A triangle in the magnetic field B = 15

The vertices are (0, 0), (2, 1) and (1, 2). Bound the lowest eigenvalue λ₁ of the continuum (−i∇ − A)², with curl A = B and hard walls.

Bounds, including that on |A|, are rounded outwards (lower ones down, upper ones up). Percentages come from the printed bounds.

The flux is 15×1.5/2π = 3.58 quanta. Take A = B(0.2x − 0.6y + 0.5, 0.4x − 0.2y − 0.2).

corner | A/B | squared
(0, 0) | (0.5, −0.2) | 0.29
(2, 1) | (0.3, 0.4) | 0.25
(1, 2) | (−0.5, −0.2) | 0.29

So |A| ≤ 0.539B, and by the triangle inequality no √λₙ moves faster than 0.539 per unit of B. If the bound so carried for level n exceeds Ritz value n − 1, Lehmann–Goerisch restores tight lower bounds below n. Each step thus spends at least one level. At B = 0, where Lehmann–Goerisch starts the chain from Liu's bound on a higher level, 16.362 ≤ λ₁ ≤ 16.363. Each row carries one bound to the next field, checks it against the Ritz value below it, and encloses λ₁ there.

at the old B | new B | carried bound | Ritz | λ₁
λ₃₂ ≥ 327.8 | 0.1 | (√327.8 − 0.0539)² ≥ 325.8 | λ₃₁ ≤ 319.9 | 16.36 to 16.37
λ₃₀ ≥ 315.3 | 0.2 | (√315.3 − 0.0539)² ≥ 313.3 | λ₂₉ ≤ 309.1 | 16.36 to 16.37
λ₂₉ ≥ 304.5 | 0.3 | (√304.5 − 0.0539)² ≥ 302.6 | λ₂₈ ≤ 297.6 | 16.36 to 16.37
λ₂₈ ≥ 295.1 | 1.4 | (√295.1 − 0.5929)² ≥ 275.0 | λ₂₇ ≤ 271.1 | 16.40 to 16.41
λ₂₄ ≥ 263.2 | 1.6 | (√263.2 − 0.1078)² ≥ 259.7 | λ₂₃ ≤ 255.0 | 16.41 to 16.42
λ₂₃ ≥ 253.1 | 2.2 | (√253.1 − 0.3234)² ≥ 242.9 | λ₂₂ ≤ 240.0 | 16.45 to 16.46
λ₂₂ ≥ 238.9 | 2.9 | (√238.9 − 0.3773)² ≥ 227.3 | λ₂₁ ≤ 224.3 | 16.52 to 16.53
λ₂₁ ≥ 223.0 | 3.2 | (√223.0 − 0.1617)² ≥ 218.1 | λ₂₀ ≤ 215.6 | 16.55 to 16.56
λ₂₀ ≥ 214.2 | 3.4 | (√214.2 − 0.1078)² ≥ 211.0 | λ₁₉ ≤ 209.8 | 16.58 to 16.59
λ₁₉ ≥ 207.8 | 3.9 | (√207.8 − 0.2695)² ≥ 200.1 | λ₁₈ ≤ 198.2 | 16.65 to 16.66
λ₁₈ ≥ 197.3 | 4.5 | (√197.3 − 0.3234)² ≥ 188.3 | λ₁₇ ≤ 187.2 | 16.75 to 16.76
λ₁₇ ≥ 186.3 | 4.8 | (√186.3 − 0.1617)² ≥ 181.9 | λ₁₆ ≤ 180.6 | 16.80 to 16.81
λ₁₆ ≥ 179.8 | 5.4 | (√179.8 − 0.3234)² ≥ 171.2 | λ₁₅ ≤ 170.5 | 16.92 to 16.93
λ₁₅ ≥ 169.1 | 5.8 | (√169.1 − 0.2156)² ≥ 163.5 | λ₁₄ ≤ 162.4 | 17.00 to 17.01
λ₁₄ ≥ 162.0 | 6.8 | (√162.0 − 0.539)² ≥ 148.5 | λ₁₃ ≤ 147.7 | 17.24 to 17.25
λ₁₃ ≥ 147.3 | 7.4 | (√147.3 − 0.3234)² ≥ 139.5 | λ₁₂ ≤ 137.8 | 17.40 to 17.41
λ₁₂ ≥ 137.5 | 7.9 | (√137.5 − 0.2695)² ≥ 131.2 | λ₁₁ ≤ 129.9 | 17.55 to 17.56
λ₁₁ ≥ 129.6 | 8.6 | (√129.6 − 0.3773)² ≥ 121.1 | λ₁₀ ≤ 120.5 | 17.76 to 17.77
λ₁₀ ≥ 120.2 | 9.4 | (√120.2 − 0.4312)² ≥ 110.9 | λ₉ ≤ 110.1 | 18.03 to 18.04
λ₉ ≥ 109.9 | 10.7 | (√109.9 − 0.7007)² ≥ 95.69 | λ₈ ≤ 94.77 | 18.52 to 18.53
λ₇ ≥ 92.21 | 12.3 | (√92.21 − 0.8624)² ≥ 76.39 | λ₆ ≤ 75.94 | 19.19 to 19.20
λ₆ ≥ 75.87 | 13.2 | (√75.87 − 0.4851)² ≥ 67.65 | λ₅ ≤ 66.54 | 19.61 to 19.62
λ₅ ≥ 66.53 | 14.3 | (√66.53 − 0.5929)² ≥ 57.20 | λ₄ ≤ 56.90 | 20.15 to 20.16
λ₄ ≥ 56.86 | 15 | (√56.86 − 0.3773)² ≥ 51.31 | λ₃ ≤ 43.07 | 20.5257 to 20.5258

After 24 steps with 701 quintic functions (5.0 s), 20.5257 ≤ λ₁ ≤ 20.5258, a width of 0.0024% of the magnetic shift, which is about 20.5258 − 16.362 = 4.1638. Also 30.80 ≤ λ₂ ≤ 30.81 and 43.06 ≤ λ₃ ≤ 43.07. The Landau bound λ₁ ≥ B reaches 73% of λ₁, and the diamagnetic bound, which is the field-free 16.362, reaches 80%. Uncertified, the field-free state has the position covariance C ≈ [0.0453, 0.0120; 0.0120, 0.0453], so its shift B² det C/tr C ≈ 4.74 in the best linear gauge is 1.14 times the true one.